Bounds along a uniform stretch of two electrons on charges 5/2 and 3/4

Two electrons move in the continuum around fixed point charges: X(1) and X(2) are a distance R apart. In atomic units Ĥ = h₁ + h₂ + 1/r₁₂ + 1.875/R, with h = −∇²/2 − (5/2)/r_X(1) − (3/4)/r_X(2), and the last term of Ĥ is the Coulomb energy among the centres. A third electron is also added, with its own h and repulsions. The point group is C∞v, of whose rotations about the z axis only multiples of 45° are used to sort the states. Enclose the lowest singlet, triplet and quartet at R = 0.8, 1.5 and 3, and the two-electron levels between those sizes.

Bounds are rounded outwards (lower ones down, upper ones up), with a²L rounded down and the tangents' coefficients up. Gaps come from the printed numbers.

Certified lower bounds on the lowest few levels of h are:

R | 1σ | 2σ | 1π | 3σ
0.8 | −4.056 | −1.466 | −1.247 | −1.145
1.5 | −3.632 | −1.478 | −1.152 | −1.052
3 | −3.377 | −1.206 | −1.013 | −0.958

The electrons' repulsion is positive, so filling those levels gives a lower bound, called bare. Bazley's bound restores part of the repulsion, by the Cauchy–Schwarz inequality 1/r₁₂ ≥ (Q r₁₂ Q)⁻¹ on a set Q of orbital pairs. Correlated Gaussians give the upper bound. If that lies below Bazley's bound ρ on the next level of the same symmetry (or a later one, if several are treated together), their residual, weighted by the inverse kinetic energy, gives a third lower bound (Temple and Lehmann). The lowest singlet has no node and so is totally symmetric, while for other spins the lower bounds are taken over every symmetry and Gaussians are tried in the likeliest. The leading configurations' weights are uncertified. These first tables omit the Coulomb energy among the centres, and give in brackets the gap to the upper bound as a share of the trial function's mean electron repulsion W.

R | lowest singlet found | W | bare | Bazley | ρ | best enclosure
0.8 | ¹Σ⁺ (1σ)² 96% | 1.330 | −8.112 | −6.715 (5.1%) | −4.766 | [−6.64761419, −6.64761132] (0.00022%)
1.5 | ¹Σ⁺ (1σ)² 95% | 1.251 | −7.264 | −5.933 (5.7%) | −4.445 | [−5.8613023, −5.8612849] (0.0014%)
3 | ¹Σ⁺ (1σ)² 95% | 1.255 | −6.754 | −5.418 (5.9%) | −4.133 | [−5.34383908, −5.34383330] (0.00046%)

R | lowest triplet found | W | bare | Bazley | ρ | best enclosure
0.8 | ³Σ⁺ 1σ 2σ 91%, 1σ 4σ 4% | 0.591 | −5.522 | −4.870 (0.94%) | −4.705 | [−4.864706, −4.864472] (0.040%)
1.5 | ³Σ⁺ 1σ 2σ 95% | 0.539 | −5.110 | −4.535 (1.1%) | −4.209 | [−4.5290680, −4.5289856] (0.015%)
3 | ³Σ⁺ 1σ 2σ 91%, 1σ 4σ 6% | 0.382 | −4.583 | −4.158 (0.95%) | −3.879 | [−4.1544130, −4.1543561] (0.015%)

R | lowest quartet found | W | bare | Bazley | ρ | best enclosure
0.8 | ⁴Σ⁺ | 1.233 | −6.769 | −5.210 (0.78%) | −5.15 | [−5.210, −5.2004] (0.78%)
1.5 | ⁴Σ⁺ | 1.144 | −6.262 | −4.829 (0.79%) | −4.805 | [−4.829, −4.8200] (0.79%)
3 | ⁴Σ⁺ | 0.925 | −5.596 | −4.438 (0.84%) | −4.418 | [−4.438, −4.4302] (0.84%)

R | triplet − singlet with Bazley's bounds | with the best
0.8 | [1.77761132, 1.850528] | [1.78290532, 1.78314219]
1.5 | [1.3262849, 1.4040144] | [1.3322169, 1.3323167]
3 | [1.18583330, 1.2636439] | [1.18942030, 1.18948298]

Scaling lengths by R turns R²Ĥ into a kinetic energy plus R times a fixed potential, so for the total energy R²E is concave. At each size a, adding the centres' unrounded energy gives totals L ≤ E ≤ U. Chords of a²L bound R²E from below, and the trial function, of kinetic energy T, gives the tangent a²T + a(U − T)R from above. U is raised by 0.0001, which covers the rounding of T for R ≥ a/2.

a | singlet [L, U] | T | a²L | tangent | halfway to the next size
0.8 | [−4.3039, −4.3037] | 5.2465 | −2.7545 | 3.3578 − 7.6401R | E(1.15) ∈ [−4.97, −4.10]
1.5 | [−4.6114, −4.6111] | 4.8339 | −10.3757 | 10.8763 − 14.1675R | E(2.25) ∈ [−5.3, −4.1]
3 | [−4.7189, −4.7187] | 4.8355 | −42.4701 | 43.5195 − 28.6626R | —

a | triplet [L, U] | T | a²L | tangent | halfway to the next size
0.8 | [−2.5210, −2.5206] | 4.2582 | −1.6135 | 2.7253 − 5.4230R | E(1.15) ∈ [−3.40, −2.67]
1.5 | [−3.2791, −3.2788] | 4.0221 | −7.3780 | 9.0498 − 10.9513R | E(2.25) ∈ [−3.87, −3.10]
3 | [−3.5295, −3.5292] | 3.5988 | −31.7655 | 32.3892 − 21.3840R | —